Moment hierarchy for the mixed-field Ising antiferromagnet on the rutile net, J = (1, 1), g = 2, h = 2

Spins 1/2 with Pauli matrices X, Y, Z sit on the infinite rutile net (six- and three-coordinated sites). Its 3D cell has six sites (A1, A2, B1 to B4), and B3(−1,1,0) is B3 shifted by (−1,1,0) cells. Each cell's twelve bonds form two symmetry classes:
class 1, J₁ = 1: A1–B1, A1–B4, A2–B2, A2–B3(−1,1,0) (making three-site paths)
class 2, J₂ = 1: A1–B2, A1–B2(0,0,−1), A1–B3, A1–B3(0,0,−1), A2–B1(−1,0,0), A2–B1(−1,0,1), A2–B4(0,1,0), A2–B4(0,1,1) (making one-dimensional strands)
H = Σ J ZᵢZⱼ − h Σ Xᵢ − g Σ Zᵢ counts each bond once, with g = 2 and h = 2. Bound the ground-state energy per site, e.

Bounds and proved ranges are rounded outwards (lower ends down, upper ends up). Gaps and percentages come from the printed numbers.

Let z₁, z₂ be the means of ⟨ZZ⟩ over each class, x(A), x(B) those of ⟨X⟩ over each letter's sites and m(A), m(B) those of ⟨Z⟩ over each letter's sites. Then e = (2/3)z₁ + (4/3)z₂ − (2/3)x(A) − (4/3)x(B) − (2/3)m(A) − (4/3)m(B). Squares give a first bound. Products are symmetrized, so that anticommuting strings cancel, and a string outside H is bounded by ±1.
Call A1 site 0 and B1, B4, B2, B3, B2(0,0,−1), B3(0,0,−1) sites 1 to 6, with T₁ = Z₀Z₁+Z₀Z₂, T₂ = Z₀Z₃+Z₀Z₄+Z₀Z₅+Z₀Z₆, T₃ = X₀ and T₄ = Z₀. For V = −1.5 − 0.26 T₁ − 0.16 T₂ + T₃ + 0.08 T₄,
  0 ≤ V² = 2.25 + 0.78 T₁ + 0.48 T₂ − 3T₃ − 0.24 T₄ + 0.0676 T₁² + 0.0832 T₁T₂ − 0.52 T₁T₃ − 0.0416 T₁T₄ + 0.0256 T₂² − 0.32 T₂T₃ − 0.0256 T₂T₄ + T₃² + 0.16 T₃T₄ + 0.0064 T₄².
On average T₁ = 2z₁, T₂ = 4z₂, T₃ = x(A), T₄ = m(A), T₁² ≤ 4, T₁T₂ ≤ 8, T₁T₃ = 0, T₁T₄ = 2m(B), T₂² ≤ 16, T₂T₃ = 0, T₂T₄ = 4m(B), T₃² = 1, T₃T₄ = 0 and T₄² = 1, so 1.56 z₁ + 1.92 z₂ − 3x(A) − 0.24 m(A) − 0.1856 m(B) ≥ −4.602.
Call B1 site 0 and A1, A2(1,0,0), A2(1,0,−1) sites 1 to 3, with T₁ = Z₀Z₁, T₂ = Z₀Z₂+Z₀Z₃, T₃ = X₀ and T₄ = Z₀. For V = −1.93 − 0.24 T₁ − 0.34 T₂ + T₃ + 0.97 T₄,
  0 ≤ V² = 3.7249 + 0.9264 T₁ + 1.3124 T₂ − 3.86 T₃ − 3.7442 T₄ + 0.0576 T₁² + 0.1632 T₁T₂ − 0.48 T₁T₃ − 0.4656 T₁T₄ + 0.1156 T₂² − 0.68 T₂T₃ − 0.6596 T₂T₄ + T₃² + 1.94 T₃T₄ + 0.9409 T₄².
On average T₁ = z₁, T₂ = 2z₂, T₃ = x(B), T₄ = m(B), T₁² = 1, T₁T₂ ≤ 2, T₁T₃ = 0, T₁T₄ = m(A), T₂² ≤ 4, T₂T₃ = 0, T₂T₄ = 2m(A), T₃² = 1, T₃T₄ = 0 and T₄² = 1, so 0.9264 z₁ + 2.6248 z₂ − 3.86 x(B) − 1.7848 m(A) − 3.7442 m(B) ≥ −6.5122.
Multiplying by 2/9 and 0.3451 and adding gives e ≥ −3.27003 + R, with the remainder R = 0.0003 z₁ + 0.00085 z₂ − 0.00125 x(B) + 0.00261 m(A) + 0.00004 m(B) (rounded away from zero). Since z₁ ≥ −1, z₂ ≥ −1, x(B) ≤ 1, m(A) ≥ −1 and m(B) ≥ −1, R ≥ −0.00505. So e ≥ −3.2751.

Any state bounds e from above. These repeat a unit along the given cell vectors, perhaps with commuting or disjoint gates on top, so that interval arithmetic can evaluate them on the infinite lattice.
optimized unit | repeated by | e ≤
six unentangled spins | (1,0,0) (0,1,0) (0,0,1) | −3.0988
six spins with 12 commuting gates exp(−iθSᶻSᶻ), one a bond, in local axes | (1,0,0) (0,1,0) (0,0,1) | −3.1043
one 12-site cluster | (1,0,0) (0,1,1) (0,1,−1) | −3.1020
one 12-site cluster joined by three 4-site gates | (1,0,0) (0,1,0) (0,0,2) | −3.1041

The matrix ⟨P†Q⟩ over any list of operators is positive semidefinite in every state. A ground state averaged over symmetries keeps its energy, so entries can be equated under translations and 16 point operations, and many vanish or coincide by spin symmetries and time reversal. Optimizing over the remaining entries, or moments, is a semidefinite program, whose dual certificate is verified in interval arithmetic. Lists are centred on A1 and B1, with 1 included, and reach is the sum of an operator's sites' distances from the centre, in bonds. For example, with A1, B1, B2, B4 as sites 0 to 3, the matrix's real part includes
P \ Q | Z₀ | Z₁ | Z₂ | Z₃ | iY₀
Z₀ | 1 | z₁ | z₂ | z₁ | x(A)
Z₁ | z₁ | 1 | ⟨Z₁Z₂⟩ | ⟨Z₁Z₃⟩ | 0
Z₂ | z₂ | ⟨Z₁Z₂⟩ | 1 | ⟨Z₁Z₂⟩ | 0
Z₃ | z₁ | ⟨Z₁Z₃⟩ | ⟨Z₁Z₂⟩ | 1 | 0
iY₀ | x(A) | 0 | 0 | 0 | 1

rung | operators added (how many at each centre) | moments | e ≥ | relative gap to −3.1043 | seconds
1 | X, Y, Z to reach 1 (21+12); H's own bond strings to reach 1 (6+3) | 60 | −3.1089 | 0.15% | <0.1
2 | X, Y, Z to reach 2 (51+54); H's own bond strings to reach 5 (66+45) | 591 | −3.1068 | 0.081% | 0.5
3 | other Pauli strings on bonds to reach 1 (48+24) | 1165 | −3.1047 | 0.013% | 2
4 | X, Y, Z to reach 3 (165+111); other Pauli strings on bonds to reach 3 (144+144) | 4272 | −3.1046 | 0.0097% | 29

Starting from rung 3's −3.1047, each group of operators is either dropped or extended by one shell, and the extensions' gains were used to choose rung 4:
operators | e ≥ if dropped | next reach (how many) | moments | e ≥ if extended
X, Y, Z | −3.1078 | 3 (165+111) | 2093 | −3.1047
H's own bond strings | −3.1048 | 7 (132+132) | 1920 | −3.1047
other Pauli strings on bonds | −3.1068 | 3 (144+144) | 3164 | −3.1046

Rung 4 raises the −3.2751 worked out above to −3.1046, with a separate certificate that isn't printed. So −3.1046 ≤ e ≤ −3.1043. Diagonalizing 12 sites with periods (1,0,0) (0,1,0) (0,0,2) gives an uncertified −3.1046. Minimizing and maximizing a mean under rung 3 and e ≤ −3.1043 bounds it too.
symmetry-averaged mean | rung 4, uncertified | best trial state | proved range
z₁ | −0.788 | −0.788 | −0.802 to −0.773
z₂ | −0.788 | −0.788 | −0.801 to −0.773
x(A) | 0.511 | 0.510 | not run
x(B) | 0.408 | 0.407 | not run
m(A) | −0.857 | −0.857 | not run
m(B) | 0.911 | 0.912 | 0.904 to 0.918
ZZ on A1–A1(0,0,1) (2 steps) | 0.735 | not run | 0.711 to 0.758
ZZ on A1–A2 (2 steps) | 0.734 | not run | 0.711 to 0.757
ZZ on A1–B1(−1,0,0) (3 steps) | −0.781 | not run | −0.797 to −0.764
ZZ on A1–B1(0,0,1) (3 steps) | −0.781 | not run | not run
ZZ on A1–A1(1,0,0) (4 steps) | 0.734 | not run | not run

At other values of h, rung 3 and a state with commuting gates, its repeating unit and angles chosen afresh for each row, give these bounds, beside some of the rung's uncertified means:
h | e ≥ | e ≤ | relative gap | x(A) | x(B) | ZZ on A1–A1(0,0,1)
0.5 | −2.6938 | −2.6937 | 0.0037% | 0.13 | 0.10 | 0.98
1 | −2.7754 | −2.7752 | 0.0072% | 0.25 | 0.20 | 0.94
1.5 | −2.9119 | −2.9118 | 0.0034% | 0.38 | 0.30 | 0.85
2.5 | −3.3551 | −3.3537 | 0.042% | 0.64 | 0.52 | 0.58
3 | −3.6638 | −3.6606 | 0.087% | 0.77 | 0.63 | 0.40
4 | −4.4402 | −4.4340 | 0.14% | 0.93 | 0.82 | 0.12